Ground-state bootstrap of an anharmonic well in a magnetic field

A spinless particle of unit mass and charge moves in ℝ², with ħ = 1, in a uniform field B = 0.5 across the plane. H = ½(p − A)² + V, with A = ½B(−y, x) and
  V = −0.5(x² + y²) + (x² + y²)² + 0.5x²y² + 3x.
Bound the ground energy E₀ on both sides.

Bounds, including those on V and trial energies, are rounded outwards (lower ones down, upper ones up). Widths and growth factors come from the printed numbers.

Expanded,
  H = 0.5p_x² + 0.5p_y² − 0.25xp_y + 0.25yp_x + x⁴ + 2.5x²y² + y⁴ − 0.46875x² − 0.46875y² + 3x.
Means are averaged over the symmetry y → −y with complex conjugation. The equations of motion are
  i[H, x] = p_x + 0.25y
  i[H, y] = p_y − 0.25x
  i[H, p_x] = 0.25p_y − 4x³ − 5xy² + 0.9375x − 3
  i[H, p_y] = −0.25p_x − 5x²y − 4y³ + 0.9375y
and stationarity gives
  O = y: ⟨p_y⟩ − 0.25⟨x⟩ = 0
  O = p_x: (4⟨p_y⟩ − 64⟨x³⟩ − 80⟨xy²⟩ + 15⟨x⟩ − 48)/16 = 0
  O = xy: ⟨xp_y⟩ + ⟨yp_x⟩ − 0.25⟨x²⟩ + 0.25⟨y²⟩ = 0
  O = xp_x: (16⟨p_x²⟩ + 4⟨xp_y⟩ + 4⟨yp_x⟩ − 64⟨x⁴⟩ − 80⟨x²y²⟩ + 15⟨x²⟩ − 48⟨x⟩)/16 = 0
  O = yp_y: (16⟨p_y²⟩ − 4⟨xp_y⟩ − 4⟨yp_x⟩ − 80⟨x²y²⟩ − 64⟨y⁴⟩ + 15⟨y²⟩)/16 = 0
No operator lowers the ground energy, so ⟨O†[H, O]⟩ ≥ 0:
  O = x − iy: −⟨xp_y⟩ + ⟨yp_x⟩ + 0.25⟨x²⟩ + 0.25⟨y²⟩ + 1 ≥ 0
  O = p_x + ip_y: (−4⟨p_x²⟩ − 4⟨p_y²⟩ + 64⟨x³p_y⟩ − 80⟨x²yp_x⟩ + 80⟨xy²p_y⟩ − 64⟨y³p_x⟩ − 15⟨xp_y⟩ + 15⟨yp_x⟩ + 48⟨p_y⟩ + 136⟨x²⟩ + 136⟨y²⟩ − 15)/16 ≥ 0
  O = p_x − ip_y: (4⟨p_x²⟩ + 4⟨p_y²⟩ − 64⟨x³p_y⟩ + 80⟨x²yp_x⟩ − 80⟨xy²p_y⟩ + 64⟨y³p_x⟩ + 15⟨xp_y⟩ − 15⟨yp_x⟩ − 48⟨p_y⟩ + 136⟨x²⟩ + 136⟨y²⟩ − 15)/16 ≥ 0
  O = p_x − ix: (−32⟨p_x²⟩ + 8⟨xp_y⟩ − 8⟨yp_x⟩ − 128⟨x⁴⟩ − 160⟨x²y²⟩ + 222⟨x²⟩ + 80⟨y²⟩ − 96⟨x⟩ + 1)/32 ≥ 0
  O = p_y − iy: (−32⟨p_y²⟩ + 8⟨xp_y⟩ − 8⟨yp_x⟩ − 160⟨x²y²⟩ − 128⟨y⁴⟩ + 80⟨x²⟩ + 222⟨y²⟩ + 1)/32 ≥ 0
Products of x and p are Weyl-ordered.

The lowest Landau level and V ≥ −2.501, which a sum of squares proves, give E₀ ≥ −2.251. With mixed moments, H equals −0.12 + v†Gv, where the positive pivots of G's Gaussian elimination show that it is a sum of squares:
  v = (p_y, ip_x, y², ixy, x², iy, x, 1), G = [0.5, −0.059, 0, 0.186, 0, −0.765, −0.125, 0; −0.059, 0.5, −0.527, 0, −0.528, 0.125, 0.548, 0.835; 0, −0.527, 1, −0.023, 0.992, −0.038, −0.009, −0.918; 0.186, 0, −0.023, 0.516, −0.023, 0.009, −0.023, 0.037; 0, −0.528, 0.992, −0.023, 1, −0.038, 0, −0.915; −0.765, 0.125, −0.038, 0.009, −0.038, 1.36725, 0.229, 0.06; −0.125, 0.548, −0.009, −0.023, 0, 0.229, 1.36125, 0.879; 0, 0.835, −0.918, 0.037, −0.915, 0.06, 0.879, 1.433], pivots ≈ 0.50, 0.49, 0.44, 0.45, 0.016, 0.0031, 0.0016, 0.013
So E₀ ≥ −0.12.

By themselves, squares O†O with O above weight 2 add nothing, since their leading terms can't cancel. They count in the rows that impose both ⟨O†O⟩ ≥ 0 and ⟨O†[H, O]⟩ ≥ 0. The weights are 1 for x and y and 2 for each momentum. The table has the least and greatest ⟨H⟩ that the constraints allow, for all O up to a weight, from exactly checked semidefinite duals. The width between them is relative to E₀ − min V ≈ 2.55.

constraints | free moments | lower | upper | width | seconds
squares only | 16 | −0.11 | none | — | 0.01
both, weight 2 | 13 | −0.11 | 0.64 | 0.29 | 0.03
both, weight 3 | 27 | 0.0449 | 0.063 | 0.0071 | 0.07
both, weight 4 | 43 | 0.050292 | 0.05052 | 8.9×10⁻⁵ | 0.3
both, weight 5 | 70 | 0.05031466 | 0.05031485 | 7.5×10⁻⁸ | 2

A trial state with 46 oscillator states a mode gives E₀ ≤ 0.05031471. With constraints left out at weight 3, each bound's distance from the opposite end of the best interval, [0.05031466, 0.05031471], grows by the factor in brackets:

restriction | lower | upper
momenta appear in no product | 0.035 (×2.8) | 0.58 (×42)
no O above weight 2 mixes variables | 0.024 (×4.9) | 0.18 (×10)
⟨O†[H, O]⟩ ≥ 0 only to weight 2, stationarity kept | −0.11 (×30) | 0.64 (×46)
⟨O†O⟩ only to weight 2 | −0.11 (×30) | 0.48 (×34)

With ⟨H⟩ at most the trial state's energy, the constraints bound other means, beside uncertified values.

mean of | certified at weight 3 | an optimum with squares only
L = xp_y − yp_x | [0.1250, 0.1310] | 0.11
x² + y² | [0.9247, 0.9322] | 0.92
x | [−0.7123, −0.7070] | −0.66
x² − y² | [0.455, 0.468] | 0.35
(x² + y²)² | [1.307, 1.318] | 1.19

The trial states (x + iy)ᵐ exp(−(x² + y²)/4v) have energies
  m = 0: 0.25/v − 0.9375v + 8.5v² ≤ 1.293 at v = 0.26
  m = 1: 0.5/v − 0.25 − 1.875v + 25.5v² ≤ 2.842 at v = 0.23
At B = 0, weight 3 and a trial state put the ground energy in [0.0316, 0.0374], so the diamagnetic shift is in [0.01291, 0.01872]. In other fields, at weight 3:

B | E₀ | ⟨xp_y − yp_x⟩
0.25 | [0.035, 0.054] | [0.0597, 0.0685]
0.75 | [0.061, 0.078] | [0.1892, 0.1985]
1 | [0.084, 0.100] | [0.2554, 0.2651]